An electron in a 60° sector with a harmonic potential and a Neumann wall: Temple and Lehmann bounds

In effective atomic units, H = −½∇² + 0.0002r² acts in the 2D continuum region r < 8, 0 < φ < π/3, with ∂ψ/∂r = 0 at r = 8 and ψ = 0 on the flat part of the boundary. Enclose E, the lowest level with the angular factor sin 3φ. Levels are counted within that sector.

Bounds, including intermediate ones, are rounded outwards (lower ones down, upper ones up). Gaps and percentages come from the printed numbers.

If E < ρ ≤ E₂, the second level, then (H − E)(H − ρ) ≥ 0. That gives Temple's E ≥ ⟨H⟩ − variance/(ρ − ⟨H⟩) whenever ⟨H⟩ < ρ. Since 0.0002r² ≥ 0, and the second level without it is at least 0.5019, E₂ ≥ 0.5019. Rounding down, take ρ = 0.5.

The angular factor is an eigenfunction of the angular Laplacian with eigenvalue −9. Put r = 8x and write the radial function as r³ f(x). On 0 < x < 1,
  Hf = [−625x f″ − 4375f′ + 1024x³ f]/(80000x).
The measure is x⁷ dx, and f needs f′(1) = −3f(1). The first three basis functions are
  f₁ = 5 − 3x²,  Hf₁ = 3/8 + (8/125)x² − (24/625)x⁴
  f₂ = 7x² − 5x⁴,  Hf₂ = −7/8 + (25/16)x² + (56/625)x⁴ − (8/125)x⁶
  f₃ = 9x⁴ − 7x⁶,  Hf₃ = −(45/16)x² + (63/16)x⁴ + (72/625)x⁶ − (56/625)x⁸
i, j | ⟨fᵢ, fⱼ⟩ | ⟨fᵢ, Hfⱼ⟩ | ⟨Hfᵢ, Hfⱼ⟩
1, 1 | 7/8 | 36429/280000 | ≈0.0200605326
1, 2 | 31/42 | 47681/420000 | 11991931/600000000
2, 2 | 31/48 | 282451/2520000 | ≈0.0282188836
1, 3 | 71/112 | 8419/84000 | ≈0.0198966192
2, 3 | 41/72 | 1089407/10080000 | ≈0.0347628313
3, 3 | 41/80 | 3434073/30800000 | ≈0.0488222804

Alone, f₁ has ⟨H⟩ = 36429/245000 ≈ 0.14869 and variance 8.177e-4. Subtracting 8.177e-4/0.3513 ≈ 0.00233 gives E ≥ 0.14636.
The 2×2 secular equation ε² − 0.714198ε + 0.0833825 ≈ 0 has roots 0.14702 and 0.56719 (rounded up), so E ≤ 0.14702. Lehmann's vector, which maximizes the Temple bound, is near
  f = 4f₁ − f₂ = 20 − 19x² + 5x⁴,
  Hf = 19/8 − (2613/2000)x² − (152/625)x⁴ + (8/125)x⁶,
with ⟨H⟩ ≈ 0.1470679 and variance 2.683e-5. Subtracting 2.683e-5/0.3529 ≈ 0.0000760 gives E ≥ 0.1469919.
The 3×3 secular equation ε³ − 1.98476ε² + 0.947708ε − 0.0995991 ≈ 0 has roots 0.14700, 0.51050 and 1.3273 (rounded up), so E ≤ 0.14700. Lehmann's vector is near
  f = 71f₁ − 26f₂ + 4f₃ = 355 − 395x² + 166x⁴ − 28x⁶,
  Hf = 395/8 − (47331/1000)x² + (5347/500)x⁴ + (1328/625)x⁶ − (224/625)x⁸,
with ⟨H⟩ ≈ 0.14699817 and variance 8.949e-7. Subtracting 8.949e-7/0.3530 ≈ 0.00000254 gives E ≥ 0.14699563.

More polynomials close the gap, which is given relative to Δ = E₂ − E ≈ 0.360:
functions | Ritz upper | Temple with Ritz's vector | Lehmann lower | gap/Δ | seconds
1 | 0.1487 | 0.1463 | 0.1463 | 0.0067 | 0.001
2 | 0.147011 | 0.146954 | 0.146992 | 5.3e-5 | 0.002
3 | 0.14699578 | 0.14699531 | 0.14699563 | 4.2e-7 | 0.003
4 | 0.14699571775 | 0.14699571593 | 0.14699571676 | 2.8e-9 | 0.005

The lower bound that each floor gives, with three functions (the last is min Hψ/ψ for a polynomial with one node):
floor | ρ | Lehmann
potential's minimum | 0.5019 | 0.146995648
local energy | 0.507 | 0.146995707
At ρ = 0.5, raising the lower bound from 0.14699563 to 0.14699571676 closes 58% of the 3-function gap.

Local-energy bounds on the same level as the outer wall moves:
outer wall's r | lower | upper
5.6 | 0.28587 | 0.28588
7.2 | 0.17761 | 0.17762
8 | 0.14699 | 0.14700
10.4 | 0.09692 | 0.09693